7 + 7 unequal charges on the sphere S³ with the logarithmic repulsion −ln r

14 classical particles lie on the unit sphere in ℝ⁴: 7 of kind A with charge q = 1 and 7 of kind B with charge q = 3. A pair at chord distance r has the energy qq′ times −ln r. Enclose the lowest total energy E₀.

Bounds are rounded outwards (lower ones down, upper ones up). Unless stated otherwise, gaps come from the printed bounds, and shares of the gap are rounded so that they add up.

With t = x·y = 1 − r²/2, two unit charges have f(t) = −½ ln(2 − 2t). The zonal polynomials of S³ are P₁ = t, P₂ = (4t² − 1)/3, P₃ = 2t³ − t, P₄ = (16t⁴ − 12t² + 1)/5, … By the addition theorem, Σ_ij z_i z_j P_k(t_ij) ≥ 0 for any weights z.

First take z = q. Then any h = Σ c_k P_k ≤ f with c₁, c₂, … ≥ 0 gives E₀ ≥ [784c₀ − 70h(1)]/2, as Σq = 28 and Σq² = 70. That is the Delsarte–Yudin problem for M = 56/5 ≈ 11.2 equal particles. If their low multipoles vanished, a particle's partners would have Σ t^j = M⟨t^j⟩ − 1, with the uniform average ⟨t^j⟩, that is −1, 1.8, −1, 0.4, … The best h of degree m touches f at the nodes t of their Gauss or Radau rule, with weights w, and proves 35 Σ w f. The table uses the unrounded t and w.
m | t (w) | f(t) | lower bound
1 | −0.098 (10.2) | −0.3933 | −140.5
2 | −1 (1.74), 2/23 (8.46) | −0.6931, −0.3011 | −131.31
3 | −0.675 (3.41), 0.191 (6.79) | −0.6045, −0.2405 | −129.244

A single h touches f at the same t for all pairs, whatever their charges. Instead give pairs of the kinds a and b their own h_ab = c_ab + Σ G_k[a, b] P_k ≤ f. If the matrices G_k are positive semidefinite, each multipole term T_k = ½ Σ_ij q_i q_j G_k[a_i, a_j] P_k(t_ij) is nonnegative, and E is a constant plus Σ_pairs qq′(f − h_ab) + Σ T_k. A certificate of degree 3, checked in interval arithmetic, is
h_AA = −0.27488 + 0.6107 P₁ + 0.2603 P₂ + 0.1232 P₃
h_AB = −0.27933 + 0.5735 P₁ + 0.2102 P₂ + 0.0656 P₃
h_BB = −0.2901 + 0.5386 P₁ + 0.1698 P₂ + 0.035 P₃
The G_k pass an exact positivity test, with determinants 2.1×10⁻⁵, 1.5×10⁻⁵, 8.6×10⁻⁶. The constant is qq′c_ab for each pair, less ½q² Σ_k G_k[a, a] for each particle:
E₀ ≥ 21 × (−0.27488) + 147 × (−0.27933) + 189 × (−0.2901) − 3.5 × 0.9942 − 31.5 × 0.7434 = −128.55969.

Semidefinite programs give the best certificates. The middle columns are the dual optimum's nearest shell with at least 0.05 partners, as t (partners), and are uncertified.
degree | A around A | A around B | B around B | lower bound | seconds
1 | 0.021 (6) | −0.058 (7) | −0.142 (6) | −140.3 | 0.08
2 | 0.28 (5.7) | 0.152 (5.37) | 0.007 (5.25) | −130.98 | 0.1
3 | 0.529 (3.62) | 0.287 (4.05) | 0.055 (4.76) | −128.555 | 0.2
4 | 0.544 (3.3) | 0.296 (4.02) | 0.05 (4.81) | −128.499 | 0.2
7 | 0.533 (3.87) | 0.303 (3.59) | 0.059 (4.9) | −128.464 | 0.3
14 | 0.533 (3.87) | 0.303 (3.59) | 0.058 (4.9) | −128.464 | 0.7

The best of 800 numerical descents has its nearest pairs in these ranges (up to four in a row).
pairs | t (partners) | energy of all such pairs
A around A | 0.64 to 0.61 (1.43), 0.54 (0.57), 0.2 (1.14), 0.05 (0.57) | −5.3152
A around B | 0.39 to 0.32 (2.29), 0.26 to 0.15 (2), −0.55 to −0.63 (2), −0.7 (0.57) | −49.0287
B around B | 0.16 to 0.03 (4), −0.13 (0.57), −0.66 (0.57), −0.79 (0.57) | −73.9489
So −128.464 ≤ E₀ ≤ −128.292. Relative to the correlation energy (the 39.04 saved over random positions), the gap is 2.4% with a single h of degree 3, and with matrices 31% at degree 1, 6.9% at 2, 0.67% at 3, 0.53% at 4, 0.44% at 7 and 0.44% at 14.

From unrounded values, the last gap comes from f − h on BB pairs (26%), f − h on AB pairs (20%), T₄ (18%), T₅ (11%) and other terms, each no larger (25% in all). In the degree-14 certificate, the top eigenvectors of G₁, G₂, …, times the charges, weight a B 2.78, 2.28, 1.44, 0.34, −0.76 times as much as an A, against the charge ratio 3.